Testing the correlations of five spins 1/2

Let Cᵢⱼ = 4⟨Sᵢ·Sⱼ⟩, with ħ = 1. Does any state have these values?
  (a) C₁₂ = −0.4, C₁₃ = −1, C₁₄ = −0.5, C₁₅ = −0.7, C₂₃ = −1.4, C₂₄ = 0, C₂₅ = −1.5, C₃₄ = −1.4, C₃₅ = −0.1, C₄₅ = −1.5
  (b) C₁₂ = 0.1, C₁₃ = −1.1, C₁₄ = −0.5, C₁₅ = −0.6, C₂₃ = −1.2, C₂₄ = −1.9, C₂₅ = 0, C₃₄ = 0, C₃₅ = −0.3, C₄₅ = 0.4
  (c) C₁₂ = −0.7, C₁₃ = −0.2, C₁₄ = −1.4, C₁₅ = −1.3, C₂₃ = −0.7, C₂₄ = −0.9, C₂₅ = −1, C₃₄ = −1.4, C₃₅ = −1.3, C₄₅ = −0.3

(a) Each lies in a pair's range, [−3, 1]. The total spin S of a group fixes Σ Sᵢ·Sⱼ over its pairs at [S(S+1) − Σ s(s+1)]/2, and two groups with largest spins a ≥ b have a scalar product of at least −b(a + 1). So sums of C have floors, which the tables test on each group of sites.

For three sites, the sum over all pairs is at least 4·(3/4 − 3·(3/4))/2, at S = 1/2. The sum from each site in turn to the rest, such as C₁₂ + C₁₃, is at least 4·(−1/2)·2.
sites | all pairs ≥ −3 | each site with the rest ≥ −4
1 2 3 | −2.8 | −1.4, −1.8, −2.4
1 2 4 | −0.9 | −0.9, −0.4, −0.5
1 2 5 | −2.6 | −1.1, −1.9, −2.2
1 3 4 | −2.9 | −1.5, −2.4, −1.9
1 3 5 | −1.8 | −1.7, −1.1, −0.8
1 4 5 | −2.7 | −1.2, −2, −2.2
2 3 4 | −2.8 | −1.4, −2.8, −1.4
2 3 5 | −3 | −2.9, −1.5, −1.6
2 4 5 | −3 | −1.5, −1.5, −3
3 4 5 | −3 | −1.5, −2.9, −1.6

For four sites, the sum over all pairs is at least 4·(0 − 4·(3/4))/2, at S = 0. The sum from each site in turn to the rest, such as C₁₂ + C₁₃ + C₁₄, is at least 4·(−1/2)·(5/2). The three ways of splitting them into two pairs give sums such as C₁₃ + C₁₄ + C₂₃ + C₂₄, of at least 4·(−1)·2.
sites | all pairs ≥ −6 | each site with the rest ≥ −5 | two against two ≥ −8
1 2 3 4 | −4.7 | −1.9, −1.8, −3.8, −1.9 | −2.9, −3.7, −2.8
1 2 3 5 | −5.1 | −2.1, −3.3, −2.5, −2.3 | −4.6, −2.6, −3
1 2 4 5 | −4.6 | −1.6, −1.9, −2, −3.7 | −2.7, −2.6, −3.9
1 3 4 5 | −5.2 | −2.2, −2.5, −3.4, −2.3 | −2.7, −4.6, −3.1
2 3 4 5 | −5.9 | −2.9, −2.9, −2.9, −3.1 | −3, −5.8, −3

For five sites, the sum over all pairs is at least 4·(3/4 − 5·(3/4))/2, at S = 1/2. The sum from each site in turn to the rest, such as C₁₂ + C₁₃ + C₁₄ + C₁₅, is at least 4·(−1/2)·3.
sites | all pairs ≥ −6 | each site with the rest ≥ −6
1 2 3 4 5 | −8.5 | −2.6, −3.3, −3.9, −3.4, −3.8

So no state has them: C₁₂ + C₁₃ + C₁₄ + C₁₅ + C₂₃ + C₂₄ + C₂₅ + C₃₄ + C₃₅ + C₄₅ = −0.4 − 1 − 0.5 − 0.7 − 1.4 − 1.5 − 1.4 − 0.1 − 1.5 = −8.5 is 42% beyond its floor.

(b) Each lies in a pair's range, [−3, 1].

sites | all pairs ≥ −3 | each site with the rest ≥ −4
1 2 3 | −2.2 | −1, −1.1, −2.3
1 2 4 | −2.3 | −0.4, −1.8, −2.4
1 2 5 | −0.5 | −0.5, 0.1, −0.6
1 3 4 | −1.6 | −1.6, −1.1, −0.5
1 3 5 | −2 | −1.7, −1.4, −0.9
1 4 5 | −0.7 | −1.1, −0.1, −0.2
2 3 4 | −3.1 | −3.1, −1.2, −1.9
2 3 5 | −1.5 | −1.2, −1.5, −0.3
2 4 5 | −1.5 | −1.9, −1.5, 0.4
3 4 5 | 0.1 | −0.3, 0.4, 0.1

So no state has them: C₂₃ + C₂₄ + C₃₄ = −1.2 − 1.9 = −3.1 is 3.3% beyond its floor.

(c) Each lies in a pair's range, [−3, 1].

sites | all pairs ≥ −3 | each site with the rest ≥ −4
1 2 3 | −1.6 | −0.9, −1.4, −0.9
1 2 4 | −3 | −2.1, −1.6, −2.3
1 2 5 | −3 | −2, −1.7, −2.3
1 3 4 | −3 | −1.6, −1.6, −2.8
1 3 5 | −2.8 | −1.5, −1.5, −2.6
1 4 5 | −3 | −2.7, −1.7, −1.6
2 3 4 | −3 | −1.6, −2.1, −2.3
2 3 5 | −3 | −1.7, −2, −2.3
2 4 5 | −2.2 | −1.9, −1.2, −1.3
3 4 5 | −3 | −2.7, −1.7, −1.6

For four sites, the sum over all pairs is at least 4·(0 − 4·(3/4))/2, at S = 0. The sum from each site in turn to the rest, such as C₁₂ + C₁₃ + C₁₄, is at least 4·(−1/2)·(5/2). The three ways of splitting them into two pairs give sums such as C₁₃ + C₁₄ + C₂₃ + C₂₄, of at least 4·(−1)·2.
sites | all pairs ≥ −6 | each site with the rest ≥ −5 | two against two ≥ −8
1 2 3 4 | −5.3 | −2.3, −2.3, −2.3, −3.7 | −3.2, −4.2, −3.2
1 2 3 5 | −5.2 | −2.2, −2.4, −2.2, −3.6 | −3.2, −4, −3.2
1 2 4 5 | −5.6 | −3.4, −2.6, −2.6, −2.6 | −4.6, −3.2, −3.4
1 3 4 5 | −5.9 | −2.9, −2.9, −3.1, −2.9 | −5.4, −3.2, −3.2
2 3 4 5 | −5.6 | −2.6, −3.4, −2.6, −2.6 | −4.6, −3.4, −3.2

For five sites, the sum over all pairs is at least 4·(3/4 − 5·(3/4))/2, at S = 1/2. The sum from each site in turn to the rest, such as C₁₂ + C₁₃ + C₁₄ + C₁₅, is at least 4·(−1/2)·3.
sites | all pairs ≥ −6 | each site with the rest ≥ −6
1 2 3 4 5 | −9.2 | −3.6, −3.3, −3.6, −4, −3.9

So no state has them: C₁₂ + C₁₃ + C₁₄ + C₁₅ + C₂₃ + C₂₄ + C₂₅ + C₃₄ + C₃₅ + C₄₅ = −0.7 − 0.2 − 1.4 − 1.3 − 0.7 − 0.9 − 1 − 1.4 − 1.3 − 0.3 = −9.2 is 53% beyond its floor.